Raising a lower bound with T1 and T2 operators, a few at a time: two C–H σ bonds and one lone pair of the molecule COC(O)=[SiH2]

The molecule C₂H₆O₂Si (SMILES COC(O)=[SiH2], with its heavy atoms numbered from the left). Bond lengths in Å: C1–H6, C1–H7 1.09. We keep 6 electrons in 5 localized RHF/6-31G orbitals, and freeze the other 42. Filled in the mean field: 1 = sp(O2), 2 = σ(C1–H7), 3 = σ(C1–H6). Empty: 4 = σ*(C1–H7), 5 = σ*(C1–H6).

Let a_p and b_p remove an up and a down electron from orbital p, and E_pq = a_p†a_q + b_p†b_q. Then H = Σ h_pq E_pq + ½ Σ (pq|rs) (E_pq E_rs − δ_qr E_ps) is defined by these rounded integrals, with h_pq = h_qp and (pq|rs) = (qp|rs) = (rs|pq). Any others are set to zero. That can drop small repulsion integrals, apart from their mean field, which we add to h. With that and the rounding, this H is only a model of the active space. Energies are in millihartree.
h11 = −2736, h22 = −2707, h33 = −2751, h44 = −1837, h55 = −1859, h12 = 31, h13 = −40, h14 = 1, h15 = 7, h23 = −140, h24 = −255, h25 = −47, h34 = −41, h35 = −238, h45 = −11
(11|11) = 887, (11|22) = 256, (11|33) = 278, (11|44) = 263, (11|55) = 274, (22|22) = 692, (22|33) = 412, (22|44) = 635, (22|55) = 415, (33|33) = 692, (33|44) = 415, (33|55) = 637, (44|44) = 630, (44|55) = 417, (55|55) = 636
(14|14) = 4, (15|15) = 3, (23|23) = 18, (24|24) = 158, (25|25) = 21, (34|34) = 21, (35|35) = 159, (45|45) = 20
(11|12) = 4, (11|13) = 8, (11|14) = 30, (11|15) = −31, (11|23) = −3, (11|24) = 39, (11|25) = −4, (11|34) = −8, (11|35) = 30, (11|45) = −11, (22|12) = −7, (22|14) = −14, (22|15) = 6, (22|23) = 19, (22|25) = 7, (22|34) = 28, (22|35) = 98, (22|45) = 6, (33|12) = −4, (33|13) = −15, (33|14) = −4, (33|15) = 9, (33|23) = 20, (33|24) = 97, (33|25) = 28, (33|34) = 8, (33|45) = 6, (44|12) = −5, (44|14) = −13, (44|15) = 4, (44|23) = 12, (44|24) = −14, (44|25) = 3, (44|34) = 20, (44|35) = 101, (55|12) = −5, (55|13) = −13, (55|14) = −4, (55|15) = 11, (55|23) = 12, (55|24) = 100, (55|25) = 21, (55|34) = 4, (55|35) = −15
(12|24) = −5, (12|35) = −3, (13|25) = −2, (13|35) = 5, (14|15) = −2, (14|35) = −2, (15|35) = −6, (23|24) = 7, (23|25) = 17, (23|34) = 17, (23|35) = 8, (23|45) = 15, (24|25) = 3, (24|34) = −5, (24|35) = 42, (24|45) = −5, (25|34) = 15, (25|35) = −5, (25|45) = 18, (34|35) = 3, (34|45) = 18, (35|45) = −5

E₀ is the lowest energy of this finite-basis H for N↑ = 3 up and N↓ = 3 down electrons. Write u_p = a_p†a_p and d_p = b_p†b_p for the occupations. ⟨H⟩ is linear in the moments, the expectation values of normal-ordered products, which make up the reduced density matrices (RDMs). As H is real, we can take the state to be real, so that a product and its adjoint have the same moment. We also average every state over exchanging up and down, so that ⟨d1⟩ = ⟨u1⟩ and so on. Minimizing ⟨H⟩ over all values of the moments that meet a chosen set of necessary conditions is a semidefinite program, and gives a lower bound (the variational 2-RDM method, or bootstrap).

The N-representability conditions that we impose are:
- Sum rules: ⟨(N↑ − 3)X⟩ = ⟨(N↓ − 3)X⟩ = 0, where X is 1, a_p†a_q or b_p†b_q.
- The square O†O has ⟨O†O⟩ ≥ 0 for every real combination O of the operators in a chosen basis, so that their moment matrix ⟨A†B⟩ is positive semidefinite. It has a block for each way of changing N↑ and N↓, up to exchanging them: a†a (with b†b and 1), a†b, aa, ba, a†a†, a†b†, a and a†. Complete blocks give the P (pair), Q (hole pair) and G (particle–hole) conditions.

For a cubic operator O, the three-body terms cancel in the anticommutator {O†, O} = O†O + OO†, which we take as its square. So ⟨{O†, O}⟩ ≥ 0 is one more condition on the same moments (Erdahl). Cubic operators in the basis get blocks of their own, with entries ⟨{A†, B}⟩. The blocks are a†aa (with b†ba) and b†aa, which if complete give the T2 condition, and aaa and baa, which give T1. As in the T2′ condition, block a†aa can also take linear operators L′ and L″, through ⟨(O + L′)†(O + L′) + (O + L″)(O + L″)†⟩ ≥ 0.

This H is small enough to diagonalize, so we do that first. To make a trial state, we take the main kets of the exact lowest state, and optimize and round their amplitudes. This trial state, which we don't normalize, gives an upper bound. In its kets, pq creates the singlet pair a_p†b_q† + a_q†b_p†, and pp creates a_p†b_p†.
ψ = 1000|11 22 33⟩ − 92|11 22 55⟩ − 92|11 33 44⟩ + 12|11 23 45⟩ − 9|11 22 44⟩ − 9|11 33 55⟩ + 9|11 44 55⟩ − 8|11 23 44⟩ − 8|11 23 55⟩ − 8|11 24 35⟩ − 6|13 22 55⟩ − 2|11 22 35⟩ − |11 22 45⟩ + |11 25 44⟩ − |11 33 45⟩ + |12 33 44⟩ + |14 22 35⟩ − |22 33 44⟩ − |22 33 55⟩
Its energy is U ≈ −10401.281, and its correlation energy, counted from its first ket, is 32. The orbitals hold 2.00, 1.98, 1.98, 0.02 and 0.02 electrons. By the gap we mean U minus the lower bound, and by a gain or loss a rise or fall of the lower bound. We also use E₀ to judge our progress and decide when to stop.

We start with every linear and quadratic operator in the basis. The bound is then −10402.306.

At each step we look for single operators or small groups that would rule out the current minimizer, and shortlist them, mainly by cheap estimates that use ψ. We try each candidate by solving again, and keep the one that raises the bound most per operator. Those that we show or work through are picked afterwards: the winner, and a sample that favours large gains and violations. Choices are made before rounding, and ties or very near ties are broken arbitrarily. Gains, losses and computed bounds follow from the rounded gaps, so a very small gain or loss shows as zero. Moments, matrix entries, weights and other diagnostics are each rounded from unrounded values, so they can disagree in the last digits, or show as zero when small. Numbers are computed in floating point unless they are called proved. Proved bounds are rounded outwards, and the windows between them come from the printed numbers, as do percentages. By the minimizer we mean the optimal moments, taken near their analytic centre if they aren't unique.

In tables, O combines the new operators, and perhaps some already in the basis, so that its square has a negative average at the minimizer.

Steps 1 and 2, showing only what we keep:
step | gap | add | O | ⟨{O†, O}⟩ | in ψ | gain
1 | 1.025 | b4†a5a2, b5†a4a2, b5†a5a3 | b5†a4a2 − b5†a5a3 + 0.3 b4†a5a2 | −0.0016 | 0.00014 | 0.535
2 | 0.490 | b4†a4a3 | b4†a4a3 + 0.2 b4†a5a2 | −0.00059 | 0.000024 | 0.132

The dual solution is a certificate: it writes ⟨H⟩ as the bound plus nonnegative terms, such as weighted squares. A term's slack is its value in ψ, so the slacks add up to the gap and show where the bound, or ψ, falls short. In a tight certificate, an operator's square can therefore have a large weight only if the operator nearly annihilates ψ. A certificate's split into squares isn't unique, so squares that we quote in different places can come from different splits. If a square averages to −v at the minimizer, forcing it up to zero should raise the bound by about kv²/2, where k is its stiffness. A new operator often gains more than that, since it allows other squares too. One extra solve gives the stiffness of every square: 1/k = gᵀ(∇²Φ)⁻¹g, where g is the gradient of that average with respect to the independent moments, and Φ = −μ Σ log det is the interior-point solver's barrier, summed over the blocks and scalar inequalities, at the central path's point with μ = gap/200.

Step 3. The gap is 0.358. We try 25 candidates, and show 10.
Slack in each block or other part of the certificate, leaving out any that rounds to zero: a†a 0.245, a†b 0.011, ba 0.009, a†a† 0.022, a†b† 0.023, b†aa 0.048.
Terms with most slack, taking at most one from each block: the square of a2†a4 + b2†b4 − 0.99 a3†a5 − 0.99 b3†b5 + … with weight 106 has 0.11; the square of b5†a4a2 − b5†a5a3 + 0.24 b4†a5a2 − 0.1 b4†a4a3 with weight 514 has 0.042.
(a) The minimizer has ⟨a2†b4†b3a5⟩ = −0.00040 (−0.00014 in ψ; coefficient 60 in ⟨H⟩, counting every term with this moment) and ⟨u5⟩ = 0.00950 (0.00927 in ψ). For A = b5a3a2 and B = b2a4a2,
⟨{A†, A}⟩ = 1 − ⟨u2⟩ − ⟨u3⟩ − ⟨u5⟩ + ⟨u2u3⟩ + ⟨u2d5⟩ + ⟨u3d5⟩ = 0.00002
⟨{A†, B}⟩ = ⟨a2†b4†b3a5⟩ = −0.00040, ⟨{B†, B}⟩ = 1 − 2⟨u2⟩ − ⟨u4⟩ + ⟨u2u4⟩ + ⟨u2d2⟩ + ⟨u2d4⟩ = 0.0001
So O = A + 0.9B has ⟨{O†, O}⟩ = −0.00062, against 0.000047 in ψ.
Adding b5a3a2 and b2a4a2 would give the enlarged matrix the lowest eigenvalue −0.00036, whose eigenvector's square has stiffness 1600000, which suggests a gain of 0.10. They gain 0.085, though neither helps alone.
(b) The minimizer has ⟨a2†b4†b3a5⟩ = −0.00040 (−0.00014 in ψ; coefficient 60 in ⟨H⟩) and ⟨u4d5⟩ = 0.0010 (0.0006 in ψ). For A = b2†a3a2 and B = b5†a4a2,
⟨{A†, A}⟩ = ⟨u2⟩ + ⟨u2u3⟩ − ⟨u2d2⟩ − ⟨u2d3⟩ = 0.00002
⟨{A†, B}⟩ = −⟨a2†b4†b3a5⟩ = 0.00040, ⟨{B†, B}⟩ = ⟨u5⟩ + ⟨u2u4⟩ − ⟨u2d5⟩ − ⟨u4d5⟩ = 0.0002
So O = A − 0.8B has ⟨{O†, O}⟩ = −0.00049, against 0.000086 in ψ.
Adding b2†a3a2 would give eigenvalue −0.00031 and stiffness 1500000, so we expect 0.072. It gains 0.069.
Gains from other candidates: b2†b5a3 and b2†b3a5 → 0.015; b2†a5a3 → 0.003; b3†a3a2 → 0.001; b3†a4a2 and b4†a5a4 → 0.119; b3†a5a3 → 0.002; b3†a5a4 → 0.013; b4a3a2 and b3a5a3 → 0.086; b5a5a3 and b2a5a4 → 0.055.
We keep b2†a3a2, which takes two electrons from σ(C1–H7) and σ(C1–H6) and puts one into σ(C1–H7). The new certificate has b2†a3a2 in the square of b2†a3a2 − 0.82 b5†a4a2 + 0.14 b5†a5a3 + …, with weight 302.

Step 4. The gap is 0.289. We try 29 candidates, and show 11.
(a) The minimizer has ⟨u5⟩ = 0.00951 (0.00927 in ψ). For A = b3a5a4 and B = b5a5a2,
⟨{A†, A}⟩ = 1 − ⟨u3⟩ − ⟨u4⟩ − ⟨u5⟩ + ⟨u3d4⟩ + ⟨u3d5⟩ + ⟨u4u5⟩ = −0.00004
⟨{A†, B}⟩ = ⟨a2†b5†b3a4⟩ = 0.0014, ⟨{B†, B}⟩ = 1 − ⟨u2⟩ − 2⟨u5⟩ + ⟨u2u5⟩ + ⟨u2d5⟩ + ⟨u5d5⟩ = 0.017
So O = A − 0.1B has ⟨{O†, O}⟩ = −0.00015, against 0.000011 in ψ.
Adding b5a5a2 and b3a5a4 would give eigenvalue −0.00015 and stiffness 2500000, so we expect 0.028. They gain 0.034, and separately they gain 0.000 and 0.002.
(b) The minimizer has ⟨u5⟩ = 0.00951 (0.00927 in ψ). For A = b3a5a4 and B = b5a4a3,
⟨{A†, A}⟩ = 1 − ⟨u3⟩ − ⟨u4⟩ − ⟨u5⟩ + ⟨u3d4⟩ + ⟨u3d5⟩ + ⟨u4u5⟩ = −0.00004
⟨{A†, B}⟩ = −⟨a3†b5†b3a5⟩ = −0.00033, ⟨{B†, B}⟩ = 1 − ⟨u3⟩ − ⟨u4⟩ − ⟨u5⟩ + ⟨u3u4⟩ + ⟨u3d5⟩ + ⟨u4d5⟩ = 0.0009
So O = A + 0.3B has ⟨{O†, O}⟩ = −0.00016, against 0.000011 in ψ.
Adding b5a4a3 and b3a5a4 would give eigenvalue −0.00014 and stiffness 3000000, so we expect 0.029. They gain 0.037, and separately they gain 0.000 and 0.002.
Gains from other candidates: b3†a3a2, b3†a4a2 and b4†a4a2 → 0.038; b3†a4a2 → 0.014; b3†a4a3 → 0.003; b3†a5a3 → 0.004; b3†a5a3 and b4†a5a4 → 0.030; b3†a5a4 → 0.019; b4†a5a3 → 0.002; b4†a5a4 → 0.011; b4a3a2, b3a4a2 and b5a5a3 → 0.019.
We keep b5a4a3 and b3a5a4. Since b5a4a3 takes an electron from the nearly empty σ*(C1–H7), and its adjoint puts an electron into the nearly full σ(C1–H6), both nearly annihilate ψ, and its square averages to only 0.0008 there. The new certificate has b5a4a3 in the square of b3a5a4 + 0.37 b5a4a3, with weight 423.

Step 5. The gap is 0.252. We try 31 candidates, and show 9.
Slack by part: a†a 0.143, a†b 0.010, ba 0.013, a†a† 0.018, a†b† 0.025, b†aa 0.042, baa 0.001.
Terms with most slack: the square of a3†a5 + b3†b5 − 0.78 a2†a4 − 0.78 b2†b4 + … with weight 143 has 0.09; the square of b5†a5a3 − 0.97 b5†a4a2 + 0.56 b2†a3a2 + 0.2 b4†a4a3 + … with weight 364 has 0.029.
(a) The minimizer has ⟨a2†a5†a4a3⟩ = −0.00386 (−0.00360 in ψ; coefficient −108 in ⟨H⟩). For A = b4†a4a3, B = b3†a4a2 and C = b4†a5a2,
⟨{A†, A}⟩ = ⟨u4⟩ + ⟨u3u4⟩ − ⟨u3d4⟩ − ⟨u4d4⟩ = 0.00088
⟨{A†, B}⟩ = −⟨a2†b4†b3a3⟩ = 0.000104, ⟨{B†, B}⟩ = ⟨u3⟩ + ⟨u2u4⟩ − ⟨u2d3⟩ − ⟨u3d4⟩ = 0.00012
⟨{A†, C}⟩ = ⟨a2†a5†a4a3⟩ = −0.00386, ⟨{B†, C}⟩ = −⟨a3†b5†b4a4⟩ = 0.00006, ⟨{C†, C}⟩ = ⟨u4⟩ + ⟨u2u5⟩ − ⟨u2d4⟩ − ⟨u4d5⟩ = 0.0169
So O = A − 0.6B + 0.2C has ⟨{O†, O}⟩ = −0.000084, against 0.000090 in ψ.
Adding b3†a4a2 would give eigenvalue −0.00011 and stiffness 660000, so we expect 0.004. It gains 0.011.
(b) For A = b2†a3a2, B = b5†a4a2 and C = b3†a5a4,
⟨{A†, A}⟩ = ⟨u2⟩ + ⟨u2u3⟩ − ⟨u2d2⟩ − ⟨u2d3⟩ = 0.000151
⟨{A†, B}⟩ = −⟨a2†b4†b3a5⟩ = 0.000176, ⟨{B†, B}⟩ = ⟨u5⟩ + ⟨u2u4⟩ − ⟨u2d5⟩ − ⟨u4d5⟩ = 0.000207
⟨{A†, C}⟩ = 0, ⟨{B†, C}⟩ = ⟨a2†b3†b5a5⟩ = 0.0081, ⟨{C†, C}⟩ = ⟨u3⟩ − ⟨u3d4⟩ − ⟨u3d5⟩ + ⟨u4u5⟩ = 0.98
So O = A − B + 0.01C has ⟨{O†, O}⟩ = −0.000058, against 0.000075 in ψ.
Adding b3†a5a4 would give eigenvalue −0.000039 and stiffness 18000000, so we expect 0.014. It gains 0.014.
Gains from other candidates: b3†a4a3 → 0.002; b4†a5a4 → 0.005; b5†a3a2 → 0.006; b4a4a2 → 0.006; b5a5a2 → 0.001; b2a5a4 → 0.003; b4a5a4 → 0.003.
We keep b3†a5a4, which takes two electrons from σ*(C1–H7) and σ*(C1–H6) and puts one into σ(C1–H6).

Step 6. The gap is 0.238. We try 31 candidates, and show 9.
(a) The minimizer has ⟨a2†a5†a4a3⟩ = −0.00387 (−0.00360 in ψ; coefficient −108 in ⟨H⟩). For A = b4†a4a3, B = b4†a5a4, C = b5†a4a2 and D = b4†a5a2,
⟨{A†, A}⟩ = ⟨u4⟩ + ⟨u3u4⟩ − ⟨u3d4⟩ − ⟨u4d4⟩ = 0.00090
⟨{A†, B}⟩ = −⟨u4a3†a5⟩ + ⟨d4a3†a5⟩ = −0.000063, ⟨{B†, B}⟩ = ⟨u4⟩ + ⟨u4u5⟩ − ⟨u4d4⟩ − ⟨u4d5⟩ = 0.00012
⟨{A†, C}⟩ = −⟨a2†b4†b5a3⟩ = 0.00035, ⟨{B†, C}⟩ = ⟨a2†b4†b5a5⟩ = −0.00007, ⟨{C†, C}⟩ = ⟨u5⟩ + ⟨u2u4⟩ − ⟨u2d5⟩ − ⟨u4d5⟩ = 0.00022
⟨{A†, D}⟩ = ⟨a2†a5†a4a3⟩ = −0.00387, ⟨{B†, D}⟩ = ⟨u5a2†a4⟩ − ⟨d4a2†a4⟩ = −0.00020, ⟨{C†, D}⟩ = −⟨a4†b4†b5a5⟩ = −0.00164, ⟨{D†, D}⟩ = ⟨u4⟩ + ⟨u2u5⟩ − ⟨u2d4⟩ − ⟨u4d5⟩ = 0.0169
So O = A + 0.8B + 0.6C + 0.3D has ⟨{O†, O}⟩ = −0.00018, against 0.00011 in ψ.
Adding b4†a5a4 would give eigenvalue −0.00011 and stiffness 590000, so we expect 0.004. It gains 0.005.
(b) The minimizer has ⟨a2†a5†a4a3⟩ = −0.00387 (−0.00360 in ψ; coefficient −108 in ⟨H⟩). For A = b4†a4a3, B = b3†a4a2 and C = b4†a5a2,
⟨{A†, A}⟩ = ⟨u4⟩ + ⟨u3u4⟩ − ⟨u3d4⟩ − ⟨u4d4⟩ = 0.00090
⟨{A†, B}⟩ = −⟨a2†b4†b3a3⟩ = 0.000106, ⟨{B†, B}⟩ = ⟨u3⟩ + ⟨u2u4⟩ − ⟨u2d3⟩ − ⟨u3d4⟩ = 0.00012
⟨{A†, C}⟩ = ⟨a2†a5†a4a3⟩ = −0.00387, ⟨{B†, C}⟩ = −⟨a3†b5†b4a4⟩ = 0.00006, ⟨{C†, C}⟩ = ⟨u4⟩ + ⟨u2u5⟩ − ⟨u2d4⟩ − ⟨u4d5⟩ = 0.0169
So O = A − 0.7B + 0.2C has ⟨{O†, O}⟩ = −0.000078, against 0.00011 in ψ.
Adding b3†a4a2 would give eigenvalue −0.00012 and stiffness 720000, so we expect 0.005. It gains 0.016.
Gains from other candidates: b3†a3a2 → 0.008; b3†a5a2 and b3†a4a3 → 0.015; b4†a4a2 → 0.010; b5†a5a2 → 0.006; b5†a4a3 → 0.025; b2a5a2 → 0.004; b5a5a2 → 0.000.
We keep b5†a4a3, which takes two electrons from σ(C1–H6) and σ*(C1–H7) and puts one into σ*(C1–H6). Since b5†a4a3 takes an electron from the nearly empty σ*(C1–H7), and its adjoint puts an electron into the nearly full σ(C1–H6), both nearly annihilate ψ, and its square averages to only 0.017 there. The new certificate has b5†a4a3 in the square of b5†a4a2 − 0.34 b2†a3a2 − 0.08 b4†a4a3 − 0.08 b5†a4a3 + …, with weight 668.

Step 7. The gap is 0.213. We try 30 candidates.
As a check, we then solve for each operator not yet in block b†aa, with these gains: b1†a2a1 → 0.000; b1†a3a1 → 0.000; b1†a4a1 → 0.000; b1†a5a1 → 0.001; b1†a3a2 → 0.000; b1†a4a2 → 0.000; b1†a5a2 → 0.000; b1†a4a3 → 0.000; b1†a5a3 → 0.000; b1†a5a4 → 0.001; b2†a2a1 → 0.000; b2†a3a1 → 0.001; b2†a4a1 → 0.000; b2†a5a1 → 0.000; b2†a4a2 → 0.011; b2†a5a2 → 0.008; b2†a4a3 → 0.001; b2†a5a3 → 0.005; b2†a5a4 → 0.001; b3†a2a1 → 0.001; b3†a3a1 → 0.000; b3†a4a1 → 0.000; b3†a5a1 → 0.001; b3†a3a2 → 0.003; b3†a4a2 → 0.025; b3†a5a2 → 0.012; b3†a4a3 → 0.003; b3†a5a3 → 0.008; b4†a2a1 → 0.000; b4†a3a1 → 0.000; b4†a4a1 → 0.002; b4†a5a1 → 0.000; b4†a3a2 → 0.000; b4†a4a2 → 0.007; b4†a5a3 → 0.009; b4†a5a4 → 0.016; b5†a2a1 → 0.000; b5†a3a1 → 0.001; b5†a4a1 → 0.001; b5†a5a1 → 0.001; b5†a3a2 → 0.009; b5†a5a2 → 0.002; b5†a5a4 → 0.003.
The best of these is also the best of our candidates. We keep b3†a4a2, which takes two electrons from σ(C1–H7) and σ*(C1–H7) and puts one into σ(C1–H6). The new certificate has b3†a4a2 in the square of b5†a4a2 − 0.25 b3†a4a2 + 0.22 b4†a4a3 + 0.15 b4†a5a2 + …, with weight 1004, and its cross terms with b3†a4a2 supply −506 of the coefficient −952 of ⟨a3†a5⟩ in ⟨H⟩.

Step 8. The gap is 0.188. We try 31 candidates, and show 10.
Terms with most slack: the square of a2†a4 + b2†b4 + 0.42 u5 − 0.43 + … with weight 157 has 0.050; the square of b5†a4a2 + 0.42 b4†a4a3 − 0.3 b5†a5a3 − 0.26 b3†a4a2 + … with weight 863 has 0.019.
(a) For A = b5†a5a3, B = b4†a5a4, C = b5†a4a2 and D = b4†a5a2,
⟨{A†, A}⟩ = ⟨u5⟩ + ⟨u3u5⟩ − ⟨u3d5⟩ − ⟨u5d5⟩ = 0.00032
⟨{A†, B}⟩ = −⟨a3†b4†b5a4⟩ = 0.000066, ⟨{B†, B}⟩ = ⟨u4⟩ + ⟨u4u5⟩ − ⟨u4d4⟩ − ⟨u4d5⟩ = 0.00015
⟨{A†, C}⟩ = ⟨a2†a4†a5a3⟩ = −0.00021, ⟨{B†, C}⟩ = ⟨a2†b4†b5a5⟩ = −0.00012, ⟨{C†, C}⟩ = ⟨u5⟩ + ⟨u2u4⟩ − ⟨u2d5⟩ − ⟨u4d5⟩ = 0.00027
⟨{A†, D}⟩ = −⟨a2†b5†b4a3⟩ = 0.00227, ⟨{B†, D}⟩ = ⟨u5a2†a4⟩ − ⟨d4a2†a4⟩ = −0.00020, ⟨{C†, D}⟩ = −⟨a4†b4†b5a5⟩ = −0.00173, ⟨{D†, D}⟩ = ⟨u4⟩ + ⟨u2u5⟩ − ⟨u2d4⟩ − ⟨u4d5⟩ = 0.0167
So O = A − 0.9B − 0.8C − 0.2D has ⟨{O†, O}⟩ = −0.00021, against 0.00014 in ψ.
Adding b4†a5a4 would give eigenvalue −0.00015 and stiffness 900000, so we expect 0.010. It gains 0.015.
(b) For A = b3†a4a2, B = b2†a4a3 and C = b3†a5a4,
⟨{A†, A}⟩ = ⟨u3⟩ + ⟨u2u4⟩ − ⟨u2d3⟩ − ⟨u3d4⟩ = 0.000136
⟨{A†, B}⟩ = −⟨a2†b2†b3a3⟩ = −0.00164, ⟨{B†, B}⟩ = ⟨u2⟩ − ⟨u2d3⟩ − ⟨u2d4⟩ + ⟨u3u4⟩ = 0.0166
⟨{A†, C}⟩ = −⟨u4a2†a5⟩ + ⟨d3a2†a5⟩ = −0.0048, ⟨{B†, C}⟩ = ⟨a2†b5†b3a3⟩ = −0.001, ⟨{C†, C}⟩ = ⟨u3⟩ − ⟨u3d4⟩ − ⟨u3d5⟩ + ⟨u4u5⟩ = 0.98
So O = A + 0.1B + 0.005C has ⟨{O†, O}⟩ = −0.000051, against 0.000028 in ψ.
Adding b2†a4a3 would give eigenvalue −0.000072 and stiffness 6000000, so we expect 0.016. It gains 0.026.
Gains from other candidates: b2†a4a2 → 0.014; b3†a5a3 → 0.004; b4†a4a2 → 0.008; b4†a5a3 → 0.007; b5†a5a4 → 0.007; b2a4a2 → 0.001; b2a5a2 → 0.006; b3a5a3 → 0.001.
We keep b2†a4a3, which takes two electrons from σ(C1–H6) and σ*(C1–H7) and puts one into σ(C1–H7).

Step 9. The gap is 0.162. We try 30 candidates, and show 10.
Slack by part: a†a 0.093, a†b 0.012, ba 0.011, a†a† 0.008, a†b† 0.015, b†aa 0.022, baa 0.001.
(a) For A = b5†a5a3, B = b4†a5a4 and C = b4†a5a2,
⟨{A†, A}⟩ = ⟨u5⟩ + ⟨u3u5⟩ − ⟨u3d5⟩ − ⟨u5d5⟩ = 0.000324
⟨{A†, B}⟩ = −⟨a3†b4†b5a4⟩ = 0.000071, ⟨{B†, B}⟩ = ⟨u4⟩ + ⟨u4u5⟩ − ⟨u4d4⟩ − ⟨u4d5⟩ = 0.00015
⟨{A†, C}⟩ = −⟨a2†b5†b4a3⟩ = 0.00229, ⟨{B†, C}⟩ = ⟨u5a2†a4⟩ − ⟨d4a2†a4⟩ = −0.00013, ⟨{C†, C}⟩ = ⟨u4⟩ + ⟨u2u5⟩ − ⟨u2d4⟩ − ⟨u4d5⟩ = 0.0167
So O = A − 0.5B − 0.14C has ⟨{O†, O}⟩ = −0.000042, against 0.000047 in ψ.
Adding b4†a5a4 would give eigenvalue −0.00014 and stiffness 830000, so we expect 0.008. It gains 0.011.
(b) The minimizer has ⟨a2†a4⟩ = −0.0004 (0.0001 in ψ; coefficient −1020 in ⟨H⟩) and ⟨a2†a5†a4a3⟩ = −0.00380 (−0.00360 in ψ; coefficient −108 in ⟨H⟩). For A = b4†a4a3, B = b3†a5a3, C = b4†a5a2 and D = b2†a4a3,
⟨{A†, A}⟩ = ⟨u4⟩ + ⟨u3u4⟩ − ⟨u3d4⟩ − ⟨u4d4⟩ = 0.000882
⟨{A†, B}⟩ = −⟨a3†b4†b5a4⟩ = 0.000071, ⟨{B†, B}⟩ = ⟨u3⟩ + ⟨u3u5⟩ − ⟨u3d3⟩ − ⟨u3d5⟩ = 0.000440
⟨{A†, C}⟩ = ⟨a2†a5†a4a3⟩ = −0.003802, ⟨{B†, C}⟩ = −⟨a2†b3†b4a3⟩ = 0.00003, ⟨{C†, C}⟩ = ⟨u4⟩ + ⟨u2u5⟩ − ⟨u2d4⟩ − ⟨u4d5⟩ = 0.01672
⟨{A†, D}⟩ = ⟨a2†a4⟩ − ⟨d3a2†a4⟩ − ⟨d4a2†a4⟩ = −0.00010, ⟨{B†, D}⟩ = −⟨a2†b5†b4a3⟩ = 0.00229, ⟨{C†, D}⟩ = 0, ⟨{D†, D}⟩ = ⟨u2⟩ − ⟨u2d3⟩ − ⟨u2d4⟩ + ⟨u3u4⟩ = 0.0166
So O = A − 0.6B + 0.23C + 0.1D has ⟨{O†, O}⟩ = −0.000046, against 0.000094 in ψ.
Adding b3†a5a3 would give eigenvalue −0.000073 and stiffness 1200000, so we expect 0.003. It gains 0.012.
Gains from other candidates: b2†a4a2 → 0.011; b2†a5a3 → 0.010; b3†a5a2 → 0.011; b3†a4a3 → 0.009; b4†a5a3 → 0.006; b5†a3a2 → 0.011; b2a5a2 → 0.007; b4a5a3 → 0.003.
We keep b3†a5a3, which takes two electrons from σ(C1–H6) and σ*(C1–H6) and puts one into σ(C1–H6).

Step 10. The gap is 0.150. We try 29 candidates, and show 11.
(a) The minimizer has ⟨a2†a4⟩ = −0.0006 (0.0001 in ψ; coefficient −1020 in ⟨H⟩). For A = b4†a4a2, B = b5†a5a4, C = b2†a4a2 and D = b5†a4a3,
⟨{A†, A}⟩ = ⟨u4⟩ + ⟨u2u4⟩ − ⟨u2d4⟩ − ⟨u4d4⟩ = 0.00033
⟨{A†, B}⟩ = ⟨a2†b5†b4a5⟩ = −0.000028, ⟨{B†, B}⟩ = ⟨u5⟩ + ⟨u4u5⟩ − ⟨u4d5⟩ − ⟨u5d5⟩ = 0.00012
⟨{A†, C}⟩ = ⟨a2†a4⟩ − ⟨d2a2†a4⟩ − ⟨d4a2†a4⟩ = −0.00008, ⟨{B†, C}⟩ = ⟨a2†b5†b2a5⟩ = −0.00020, ⟨{C†, C}⟩ = ⟨u2⟩ + ⟨u2u4⟩ − ⟨u2d2⟩ − ⟨u2d4⟩ = 0.00040
⟨{A†, D}⟩ = −⟨a2†b5†b4a3⟩ = 0.00226, ⟨{B†, D}⟩ = −⟨u4a3†a5⟩ + ⟨d5a3†a5⟩ = 0.00024, ⟨{C†, D}⟩ = −⟨a2†b3†b2a5⟩ = 0.00003, ⟨{D†, D}⟩ = ⟨u5⟩ + ⟨u3u4⟩ − ⟨u3d5⟩ − ⟨u4d5⟩ = 0.0168
So O = A + 0.9B + 0.5C − 0.15D has ⟨{O†, O}⟩ = −0.00015, against 0.000047 in ψ.
Adding b2†a4a2, b4†a4a2 and b5†a5a4 would give eigenvalue −0.00018 and stiffness 570000, so we expect 0.009. They gain 0.025, and separately they gain 0.006, 0.007 and 0.004.
(b) The minimizer has ⟨d2a3†a4⟩ = −0.0023 (0.0000 in ψ; coefficient 112 in ⟨H⟩). For A = b3†a4a2, B = b4†a4a2 and C = b2†a4a3,
⟨{A†, A}⟩ = ⟨u3⟩ + ⟨u2u4⟩ − ⟨u2d3⟩ − ⟨u3d4⟩ = 0.000157
⟨{A†, B}⟩ = ⟨a3†a4⟩ − ⟨d2a3†a4⟩ − ⟨d4a3†a4⟩ = 0.000088, ⟨{B†, B}⟩ = ⟨u4⟩ + ⟨u2u4⟩ − ⟨u2d4⟩ − ⟨u4d4⟩ = 0.00033
⟨{A†, C}⟩ = −⟨a2†b2†b3a3⟩ = −0.00156, ⟨{B†, C}⟩ = −⟨a2†b2†b4a3⟩ = 0.00041, ⟨{C†, C}⟩ = ⟨u2⟩ − ⟨u2d3⟩ − ⟨u2d4⟩ + ⟨u3u4⟩ = 0.0167
So O = A − 0.4B + 0.1C has ⟨{O†, O}⟩ = −0.000038, against 0.000040 in ψ.
Adding b4†a4a2 would give eigenvalue −0.000091 and stiffness 820000, so we expect 0.003. It gains 0.007.
Gains from other candidates: b2†a4a2 → 0.006; b2†a5a4 → 0.002; b3†a5a2 → 0.006; b4†a4a2 and b4†a5a4 → 0.017; b4†a5a3 → 0.006; b5†a3a1 → 0.003; b5†a3a2 → 0.007; b5†a5a4 → 0.004; b2a5a2 → 0.003.
We keep b2†a4a2, b4†a4a2 and b5†a5a4.

Step 11. The gap is 0.125. We try 29 candidates, and show 9.
Terms with most slack: the square of a3†a5 + b3†b5 + 0.43 a2†a4 + 0.43 b2†b4 + … with weight 373 has 0.033; the square of b5†a4a2 − 0.72 b4†a4a3 − 0.45 b3†a4a2 − 0.28 b2†a3a2 + … with weight 505 has 0.009; the square of a2†b4 + 0.4 a3†b5 + 0.22 a2†b5 + 0.15 a3†b4 + … with weight 297 has 0.007.
Gains from some candidates: b3†a5a1 → 0.004; b3†a3a2 → 0.013; b4†a2a1 → 0.002; b4†a3a2 → 0.005; b4†a5a4 → 0.007; b5†a3a2 → 0.006; b3a4a2 and b2a4a3 → 0.001; b2a5a2 → 0.002; b3a5a2 → 0.002.
We keep b3†a3a2, which takes two electrons from σ(C1–H7) and σ(C1–H6) and puts one into σ(C1–H6). The new certificate has b3†a3a2 in the square of b4†a4a3 − 0.8 b5†a4a2 + 0.52 b3†a3a2 + 0.44 b2†a3a2 + …, with weight 329.

Step 12. The gap is 0.112. We try 30 candidates, and show 10.
Slack by part: a†a 0.051, a†b 0.007, ba 0.007, a†a† 0.003, a†b† 0.015, b†aa 0.028, baa 0.001.
add | lowest eigenvector of the enlarged matrix | eigenvalue −v | eigenvector's square in ψ | k | kv²/2 | gain
b2†a5a2 | 0.6 b5†a4a2 − 0.5 b2†a5a2 − 0.5 b2†a3a2 − 0.3 b3†a5a3 + … | −0.000037 | 0.000015 | 1800000 | 0.001 | 0.003
b3†a2a1 | 0.9 b3†a3a2 − 0.2 b2†a4a2 − 0.2 b5†a5a4 + 0.06 b3†a2a1 + … | −0.000022 | 0.000016 | 12000000 | 0.003 | 0.004
b3†a2a1, b3†a5a2, b4†a3a2 | 0.7 b2†a4a2 − 0.5 b3†a3a2 + 0.4 b4†a4a2 + 0.2 b4†a4a3 + … | −0.000069 | 0.0000049 | 4000000 | 0.010 | 0.016
b3†a4a1 | 0.6 b5†a4a2 − 0.6 b3†a4a2 − 0.3 b4†a4a2 + 0.1 b3†a4a1 + … | −0.000010 | 0.000013 | 28000000 | 0.001 | 0.003
b3†a5a2, b4†a3a2 | 0.8 b2†a4a2 + 0.4 b4†a4a2 − 0.4 b3†a3a2 + 0.2 b4†a4a3 + … | −0.000062 | 0.000010 | 4600000 | 0.009 | 0.012
b4†a3a2 | 0.5 b2†a4a2 + 0.5 b5†a5a4 − 0.5 b3†a3a2 + 0.009 b4†a3a2 + … | −0.000032 | 0.000018 | 14000000 | 0.007 | 0.007
b4†a5a4 | 0.7 b4†a5a4 + 0.5 b4†a4a3 + 0.5 b5†a4a2 + 0.2 b4†a5a2 + … | −0.000051 | 0.0000075 | 1100000 | 0.001 | 0.002
b5†a2a1 | 0.8 b5†a4a2 − 0.6 b3†a4a2 + 0.1 b3†a5a3 + 0.004 b5†a2a1 + … | −0.000012 | 0.000014 | 28000000 | 0.002 | 0.004
b5†a5a2 | 0.7 b5†a5a2 + 0.4 b5†a4a2 + 0.3 b4†a4a2 − 0.2 b5†a5a3 + … | −0.000020 | 0.0000079 | 6500000 | 0.001 | 0.003
b2a5a3 | 0.9 b3a5a4 + 0.4 b5a4a3 + 0.1 b2a5a3 | −0.0000065 | 0.0000054 | 59000000 | 0.001 | 0.002
We keep b4†a3a2, which takes two electrons from σ(C1–H7) and σ(C1–H6) and puts one into σ*(C1–H7).

Steps 13 to 15, showing only what we keep:
step | gap | add | O | ⟨{O†, O}⟩ | in ψ | gain
13 | 0.105 | b2†a5a3 | (no short one found with round coefficients and a sizeable violation) | – | – | 0.013
14 | 0.092 | b4†a5a3 | (no short one found with round coefficients and a sizeable violation) | – | – | 0.005
15 | 0.087 | b3†a2a1 | (no short one found with round coefficients and a sizeable violation) | – | – | 0.004

With 20 operators added, the bound is −10401.364 and the gap is 0.083. We stop here, because little is left to gain in this way.

To judge what completing one block would gain, we can add up kv²/2 over the negative eigenvectors that it would have at the last minimizer:
block | lowest eigenvalue | Σ kv²/2 | gain
a†aa | −0.00026 | 0.083 | 0.063
b†aa | −0.000072 | 0.012 | 0.039
aaa | 0 | 0 | 0.000
baa | −0.000059 | 0.012 | 0.035
Completing every cubic block would leave a gap of 0.020.

Call an orbital full if it holds over 1.5 electrons in ψ, empty if under 0.5, and otherwise half-full. This is what the bound loses when a whole class of operators is taken out of the basis, leaving aside the constant and any linear operators:
takes electrons from | puts them into | operators | loss
full, full | full | 3 | 0.030
empty, full | full | 5 | 0.093
empty, empty | full | 1 | 0.026
full, full | empty | 1 | 0.018
empty, full | empty | 7 | 0.384
empty, empty | empty | 1 | 0.012
empty, empty, full | – | 2 | 0.000

The sum-of-squares certificate for the conditions that we chose, rounded to rational numbers and verified in exact arithmetic, proves E₀ ≥ −10401.365. These are some of its main squares:
weight | operator | slack
694 | b4a4 + 0.19 b5a5 + 0.09 b2a2 − 0.09 b5a4 + … | 0.005
519 | b5a5 + 0.09 b3a3 + … | 0.003
408 | a3†a5 + 0.51 b3†b5 + 0.33 a2†a4 + 0.26 b2†b4 + … | 0.017
796 | b4†a4a3 + 0.46 b2†a3a2 + 0.27 b4†a5a2 − 0.09 b5†a5a3 + … | 0.010
775 | b2†a5a3 + 0.64 b2†a4a2 + 0.21 b4†a4a2 − 0.13 b4†a5a3 + … | 0.003
567 | b5†a4a2 − 0.81 b5†a5a3 − 0.43 b3†a4a2 + 0.21 b4†a5a2 + … | 0.004
To see why b4a4 and b2a2 go together, note that b4a4|11 33 44⟩ = b2a2|11 22 33⟩. These kets have amplitudes −92 and 1000 in ψ, so they cancel in b4a4 + 0.092 b2a2. Its square averages to 0.00021 in ψ, against 0.0086 for b4a4 alone.
Note that b5a5|11 22 55⟩ = b3a3|11 22 33⟩. These kets have amplitudes −92 and 1000 in ψ, so they cancel in b5a5 + 0.092 b3a3. Its square averages to 0.00028 in ψ, against 0.0087 for b5a5 alone.

With the trial state, we have proved −10401.365 ≤ E₀ ≤ −10401.280, a window of 0.085, or 0.27% of ψ's correlation energy. Our earlier diagonalization gave E₀ ≈ −10401.301, so the lower bound is off by 0.064 and the upper by 0.021.